Inner projections for two electrons on a sphere around a magnetic monopole

Two electrons on a sphere that is pierced evenly by two flux quanta have H = ½(π₁² + π₂²) + V, with V = 2/r along the chord r, for unit radius. For a radius of 2 bohr the energy is E/4 hartree. The π are kinetic momenta, every Landau level is kept, and there is no Zeeman term. E is the second level with total angular momentum 0, whose states are spatially symmetric.

Bounds are rounded outwards (lower ones down, upper ones up). Gaps come from the printed numbers.

Write the state as f(r) times the free state in the lowest Landau level. On f, H = 1 + K + V, and means ⟨…⟩ have the weight r⁵ on [0, 2]. Here Krᵏ = ¼k(k + 6) rᵏ − k(k + 4) rᵏ⁻², so Kr = −5/r + (7/4)r and Kr² = −12 + 4r². Its levels are 0, 4, 10, 18, … ⟨Krᵏ⟩ = 0 and ⟨r⟩ = 12/7 give ⟨r⁻¹⟩ = 3/5, ⟨r²⟩ = 3, ⟨r³⟩ = 16/3, ⟨r⁴⟩ = 48/5 and ⟨r⁵⟩ = 192/11.

Schwarz's inequality gives V ≥ |g⟩⟨g|/⟨g²/V⟩ for any g. Choosing g = (K − ε)f makes this weaker repulsion solvable: it lifts as many of K's levels above ε as the quadratic form G = ⟨fg⟩ + ⟨g²/V⟩ has negative directions. Try f = 1 − (1/3)r², with Kf = 4 − (4/3)r² and 1/V = r/2:
⟨f²⟩ = ⟨1 − (2/3)r² + (1/9)r⁴⟩ = 1 − 2 + 16/15 = 1/15
⟨rf²⟩ = ⟨r − (2/3)r³ + (1/9)r⁵⟩ = 12/7 − 32/9 + 64/33 = 68/693.
So G = (34/693)(ε − 4)² − (1/15)(ε − 4), negative from 4.000 to 5.359. Hence E − 1 ≥ 5.358.

At ε = 5.469, one of two levels must be lifted:
f = 1 + 0.976r − 0.883r²
g = −4.88/r + 5.127 − 3.629744r + 1.297127r²
⟨fg⟩ ≈ −0.288935
⟨g²/V⟩ ≈ 0.288860.
G ≈ −0.000075 < 0, so E − 1 ≥ 5.469. Bazley's projection on 2, 3, 4, 8 and 16 of K's eigenfunctions gives 5.401, 5.461, 5.4705, 5.47405 and 5.4742245.

Building f from the first n of 1, r, r², …, with Rayleigh–Ritz in the same, encloses E − 1. Gaps are relative to V's shift of this level, about 1.47.
n | lower | upper | gap | time
3 | 5.4697 | 5.4750 | 0.36% | 10 ms
4 | 5.4742249 | 5.4742326 | 0.00052% | 20 ms
6 | 5.47423193285 | 5.47423193356 | 4.8×10⁻⁸% | 20 ms
So 6.47423193285 ≤ E ≤ 6.47423193356.